Model of an ion on its first red and second blue sidebands: lowest level of a sector

A doublet (σz = ±1, σ₊ = σ₋† = |↑⟩⟨↓|) couples to an untruncated oscillator a. In units of a's quantum,
H = a†a + 2.5σz + 0.2(aσ₊ + a†σ₋) + 0.1(a†²σ₊ + a²σ₋).
Enclose the lowest energy E among the states that H connects to |0,↓⟩ (no quanta).

Bounds are rounded outwards (lower ones down, upper ones up). Gaps, misses and percentage errors come from the printed numbers.

aσ₊ annihilates |0,↓⟩, and a†²σ₊ and a†σ₋ alternately generate |0,↓⟩, |2,↑⟩, |3,↓⟩, |5,↑⟩, |6,↓⟩, …. In this chain d(n) = ⟨n|H|n⟩ and β(n) = ⟨n−1|H|n⟩², counting sites from 0.
|3j,↓⟩: d(2j) = 3j − 2.5, β(2j) = 0.04(3j).
|3j+2,↑⟩: d(2j+1) = (3j+2) + 2.5 = 3j + 4.5, β(2j+1) = 0.01(3j+2)(3j+1).
Thus d = −2.5, 4.5, 0.5, 7.5, 3.5, 10.5, 6.5, 13.5, … and β = 0, 0.02, 0.12, 0.2, 0.24, 0.56, 0.36, 1.1, ….

For any weight q > 0, a link can lower the energy by at most qψ(n)² + (β/q)ψ(n−1)², by a completed square. So H ≥ diag R, with R(n) = d(n) − q(n) − β(n+1)/q(n+1) and q(0) = 0. The weights q(2j) = 0.1(3j) and q(2j+1) = 3j+2 give
R(2j) = 3j − 2.5 − 0.1(3j) − 0.01(3j+1) = 2.67j − 2.51,
R(2j+1) = 3j + 4.5 − (3j+2) − 0.4 = 2.1.
So R = −2.51, 2.1, 0.16, 2.1, 2.83, … and E ≥ R(0) = −2.51.

Now keep sites 0 to 3 exact. For the tail, q(2j) = 0.8(3j) and q(2j+1) = 0.8(3j+2) give
R(2j) = 3j − 2.5 − 0.8(3j) − 0.0125(3j+1) = 0.5625j − 2.5125,
R(2j+1) = 3j + 4.5 − 0.8(3j+2) − 0.05 = 0.6j + 2.85.
Beyond site 3, R(n) ≥ R(4) = −1.3875 ≥ x = −2.503, so there the pivots of H − x, eliminated inwards by p(n) = d(n) − x − β(n+1)/p(n+1), are at least q(n). From q(4) = 4.8, rounding down:
p(3): 10.003 − 0.24/4.8 → 9.953
p(2): 3.003 − 0.2/9.953 → 2.9829
p(1): 7.003 − 0.12/2.9829 → 6.9627
p(0): 0.003 − 0.02/6.9627 → 0.0001
All are positive, so E ≥ −2.503. The state ψ = (50, −1) has Σψ² = 2501 and Σdψ² = −6250 + 4.5 = −6245.5, and the links subtract 2(50√0.02) ≥ 14.14, so ⟨H⟩ ≤ (−6245.5 − 14.14)/2501 ≤ −2.5028.

The coupling lowers the level by S = d(0) − E ≈ 0.00287. Each row is a separate certificate, whose pivots keep more digits than the worked ones.
last site kept | lower (pivots) | upper (chain cut there) | gap/S | time
1 | −2.502877 | −2.502855 | 0.0077 | 3 ms
2 | −2.50287265 | −2.50287236 | 1.0e-4 | 3 ms
3 | −2.5028724731 | −2.5028724724 | 2.4e-7 | 3 ms

The bound −2.51 misses by 248% of S, of which 27% is ⟨R⟩ − R(0) and 73% the dropped squares. Uncertified, ⟨a†a⟩ ≈ 8.42e-4 and ⟨σz⟩ ≈ −0.999.

Second-order perturbation theory about site 0 gives −2.5 − 0.02/7 ≈ −2.502857143, which is too high by 0.53% of S. Fourth order adds (0.02/7²)(0.02/7 − 0.12/3) ≈ −0.000015160, and the sum, −2.502872303, is too high by 0.0059% of S.

With the couplings scaled by λ, new round weights, and the miss and S taken from each row's upper bound:
λ | bound from the least R | E | its miss/S
0.25 | −2.500625 | [−2.500179, −2.500178] | 251%
0.5 | −2.502500 | [−2.500716, −2.500715] | 250%
1.5 | −2.52250 | [−2.50651, −2.50650] | 246%
2 | −2.5400 | [−2.5117, −2.5116] | 245%
3 | −2.5900 | [−2.5271, −2.5270] | 233%